Certifying the spin gap of an acyclic C₁₄H₁₆ hydrocarbon in the Hubbard model

The molecule is C₁₄H₁₆, with the SMILES C=CC=C(C=C)C=CC=C(C=C)C=C. Its 14 carbons, numbered in that order, have one π orbital each, and the 13 bonds are 1–2–3–4–5–6, 7–8–9–10–11–12, 13–14, 4–7 and 10–13. The Hamiltonian is H = −t Σ hᵢⱼ + U Σ nᵢ↑nᵢ↓, where hᵢⱼ = Σσ (c†ᵢσ cⱼσ + h.c.) hops along a bond. Here t = 1 and U = 2, so energies are in units of t.

For 14 π electrons in this finite lattice model, E(M) is the lowest energy with Sᶻ = M, that is, with total spin at least M. Is the ground state a singlet, and by what margin?

Bounds are rounded outwards (lower ones down, upper ones up). Gaps and percentages come from the rounded numbers.

The Hückel levels are ±2.1110, ±1.9503, ±1.3700, ±1.1884, ±1, ±0.6284 and ±0.2374, so 14 free electrons close a shell below a gap of 0.4748. Atom by atom, the frontier orbitals are (0.42, 0.10, −0.40, −0.19, 0.05, 0.21, 0.30, 0.27, −0.24, −0.32, 0.08, 0.34, 0.08, 0.34) at −0.2374 and (0.42, −0.10, −0.40, 0.19, 0.05, −0.21, 0.30, −0.27, −0.24, 0.32, 0.08, −0.34, 0.08, −0.34) at 0.2374. Atoms 1, 3, 5, 7, 9, 11 and 13 form one sublattice, against seven in the other, so Lieb's theorem gives S = 0, but not the size of the gap.

Free electrons have −16.97 at M = 0 and −16.50 at M = 1. With the interaction, matrix-product states of bond dimension 200 give E(0) ≤ −11.184 and E(1) ≤ −10.865.

The trial states suggest Δ = E(1) − E(0) ≈ 0.319, but a positive lower bound on Δ needs a lower bound on E(1) above −11.184. We minimize ⟨H⟩ over moments for which ⟨A†B⟩ is a positive semidefinite matrix, and verify the dual solution in interval arithmetic. The sector enters as ⟨A†Z⟩ = 0 for Z = Σnᵢ − 14 and, for M = 1, the total Sᶻ − 1. Moments are averaged over particle–hole conjugation and the symmetry (11↔13, 12↔14). Rung 0 draws A and B from 1, cᵢσ, nᵢ, nᵢ↑nᵢ↓, cᵢ↑cᵢ↓ and the spins Sᵢ, and each later rung adds a family, all together with adjoints, spin-rotated images and i ↔ j.

rung | added | moments | seconds | E(0) ≥ | E(1) ≥ | Δ ≥ | Δ ≤
0 | – | 325 and 574 | 0.4 | −16.971 | −16.496 | −5.312 | 6.106
1 | nᵢ↓cᵢ↑ on the 14 atoms | 424 and 779 | 0.7 | −11.810 | −11.478 | −0.294 | 0.945
2 | Sᶻᵢcⱼ↑ + S⁻ᵢcⱼ↓ on the 13 bonds | 755 and 1477 | 2.9 | −11.467 | −11.141 | 0.043 | 0.602
3 | Sᶻᵢcₖ↑ + S⁻ᵢcₖ↓ on the 14 pairs i, k two bonds apart | 1334 and 2680 | 13 | −11.347 | −11.067 | 0.117 | 0.482
4 | c†ⱼ↓cᵢ↑cᵢ↓ on the 13 bonds | 2028 and 4128 | 39 | −11.338 | −11.050 | 0.134 | 0.473

Rung 2 is the first to prove Δ > 0, and the last bracket is 106% as wide as the expected gap. So the ground state is a singlet, and these bounds put every other spin at least 0.134 higher. The differences of each rung's two lower bounds, 0.332, 0.326, 0.280 and 0.288 from rung 1 on, are only estimates. At rung 2, a rotation-invariant mixture with only ⟨S²⟩ ≥ 2 has 755 moments and gives E(1) ≥ −11.467, a loss of 0.326.

Some uncertified moments at rung 4, beside the symmetry-averaged trial states', are:

moment | M = 0, optimum | M = 0, trial | M = 1, optimum | M = 1, trial
⟨Sᶻ₁⟩ | 0.000 | 0.000 | 0.223 | 0.234
⟨Sᶻ₂⟩ | 0.000 | 0.000 | −0.032 | −0.051
⟨Sᶻ₃⟩ | 0.000 | 0.000 | 0.173 | 0.198
⟨Sᶻ₄⟩ | 0.000 | 0.000 | 0.026 | 0.013
⟨Sᶻ₅⟩ | 0.000 | 0.000 | 0.003 | −0.003
⟨Sᶻ₆⟩ | 0.000 | 0.000 | 0.067 | 0.033
⟨Sᶻ₇⟩ | 0.000 | 0.000 | 0.093 | 0.094
⟨Sᶻ₈⟩ | 0.000 | 0.000 | 0.060 | 0.077
⟨h₁₂⟩ | 1.491 | 1.554 | 1.333 | 1.364
⟨h₂₃⟩ | 1.028 | 0.963 | 1.166 | 1.158
⟨h₃₄⟩ | 1.224 | 1.286 | 0.968 | 0.931
⟨h₄₅⟩ | 0.820 | 0.799 | 0.893 | 0.831
⟨h₄₇⟩ | 0.992 | 0.928 | 1.135 | 1.229
⟨h₅₆⟩ | 1.618 | 1.636 | 1.537 | 1.607
⟨h₇₈⟩ | 1.315 | 1.383 | 1.103 | 1.004
⟨h₈₉⟩ | 1.101 | 1.041 | 1.266 | 1.359

For other values of U the first rungs give these lower bounds on Δ.

U | E(0) ≤ | E(1) ≤ | difference | rung 1 | rung 2
1 | −13.775 | −13.392 | 0.383 | 0.149 | 0.272
4 | −7.637 | −7.410 | 0.227 | −0.850 | −0.267
8 | −4.368 | −4.236 | 0.132 | −0.936 | −0.369
16 | −2.277 | −2.208 | 0.069 | −0.622 | −0.249